Bosons with attraction between neighbours on the nbo net at filling 1

Each site of the infinite nbo net (the face and edge centres of a cubic lattice, with square-planar bonds) holds any number of bosons, n = b†b. A site has 4 neighbours.
H = −Σ_⟨ij⟩ K_ij − ½ Σ_⟨ij⟩ n_i n_j + Σ u_i, with K_ij = b_i†b_j + h.c. and u = 6n(n − 1).
Bound e, the lowest energy per site at mean density ⟨n⟩ = 1.

Bounds and percentage ranges are rounded outwards (lower ends down, upper ends up). Gaps and other percentages come from the printed numbers.

Anderson's bound writes H as a sum of overlapping cluster Hamiltonians h, each at least its lowest level. Single bonds need no chemical potential here. Each h conserves N = Σ n, so small N can be diagonalized (levels at or near the minimum are rounded down, to certified floors). For the tail of large N, h is bounded by a sum of one-site floors, since ±K_ij ≤ n_i + n_j, and 2n_i n_j ≤ n_i² + n_j².
A bond has h = −K₁₂ − ½n₁n₂ + ¼(u₁ + u₂). On |1, 1⟩, |2, 0⟩ (symmetrized) it is [−1/2, −2; −2, 3]. For N = 0…2 the lowest levels are 0, −1, −1.4076. For whole n the floor is 1.25n² − 2.5n ≥ 1.2n − 2.45 on each end, so h ≥ 1.2N − 4.9, which is at least −1.3 from N = 3 on. So e ≥ 2 × (−1.4076) ≥ −2.816.

For the star of bonds around a site, let h be 0.62u − 1.4n at the centre, plus the mean of 0.38u + 0.55n − 2K − n n_centre over its 4 neighbours. For N = 0…9 the lowest levels are 0, −1.893, −2.469, −2.845, −3.0482, −3.0485, −2.699, −2.099, −1.278, −0.228. For whole n the floor is 3.22n² − 7.12n ≥ 1.3n − 5.2 on the centre and 0.445n² − 0.9325n ≥ 1.3n − 2.6925 on each of 4 tips, so h ≥ 1.3N − 15.97, which is at least −2.97 from N = 10 on. The stars add up to H with u replaced by u − 0.85n, so e ≥ 0.85 − 3.0485 ≥ −2.199.

Trial states bound e from above. The best Gutzwiller product of one-site states that was found has probabilities P(0), P(1), … ≈ 0.142, 0.721, 0.133, 0.004, <0.001, … with |⟨b⟩| = 0.80. From its unrounded amplitudes, on-site energy 1.7544, neighbours' interaction −1 and hopping −2.5596 give e ≤ −1.805. Products of clusters of 2 sites, holding 1/4 of the bonds, give −1.830. Those of 4 sites, holding 3/8 of the bonds, give −1.844.

In the table, a cluster's bonds first have equal weights within a class, each with its share of its ends. Then each u, n, K_ij and n_i n_j gets its own weight. The chemical potential is optimized for every entry. Sectors up to the listed N are certified one by one, on symmetric states, which hold the lowest level by Perron–Frobenius. A double star is a bond and every bond that touches it. Gaps from the reweighted bounds to −1.844 are relative to T = 2.55, the size of the hopping energy in the cluster product.
clusters | sites | N ≤ | states in the largest sector | e ≥ (equal) | e ≥ (reweighted) | gap | seconds
bonds | 2 | 24 | 13 | −2.816 | −2.816 | 38% | 0.06
stars | 5 | 9 | 71 | −2.225 | −2.199 | 14% | 0.09
hexagons | 6 | 11 | 392 | −2.262 | −2.262 | 16% | 0.2
double stars | 8 | 17 | 11514 | −2.144 | −2.091 | 9.7% | 4

Once averaged over the lattice's symmetries, a state has the same ⟨n⟩, ⟨u⟩ and ⟨K⟩ throughout each class, and reweighting exploits that. The optimum of the equally weighted double stars has these uncertified averages:
part | averages | its best share of the class's u or K
α: 2 sites of degree 4 | ⟨n⟩ = 1.00, ⟨u⟩ = 1.45 | 0.74
β: 6 sites of degree 1 | ⟨n⟩ = 1.00, ⟨u⟩ = 1.10 | 0.26
1 bond α–α | ⟨K⟩ = 1.08 | 0.36
6 bonds α–β | ⟨K⟩ = 1.28 | 0.64
After reweighting, ⟨u⟩ = 1.40 on sites and ⟨K⟩ = 1.27 on bonds. Leaving the weights of n, of u or of the bonds unoptimized gives −2.091, −2.131 or −2.127. With all weights free, also making equivalent sites agree on every P(n) up to n = 4 adds nothing visible. At the reweighted optimum (−2.091) the 8-site cluster has N = 8, and P(n) ≈ 0.115, 0.773, 0.110, 0.002, <0.001, … on a site of degree 4, against 0.137, 0.730, 0.129, 0.004, <0.001, … in the cluster product. Thus −2.091 ≤ e ≤ −1.844, and the Gutzwiller bound is too high by 1.5% to 12% of T.

With the hopping scaled by s, using reweighted stars:
s | e ≥ | Gutzwiller e ≤ | its largest |⟨b⟩|
1/4 | −1.049 | −1.000 | 0
1/2 | −1.236 | −1.000 | 0
3/4 | −1.621 | −1.248 | 0.67
5/4 | −2.908 | −2.498 | 0.86
3/2 | −3.697 | −3.267 | 0.89
2 | −5.405 | −4.934 | 0.93
As e is concave in s, the true hopping energy at s = 1 is at least (−5.405 + 1.844)/1 = −3.561 and at most (−1.844 + 1.236)/0.5 = −1.216.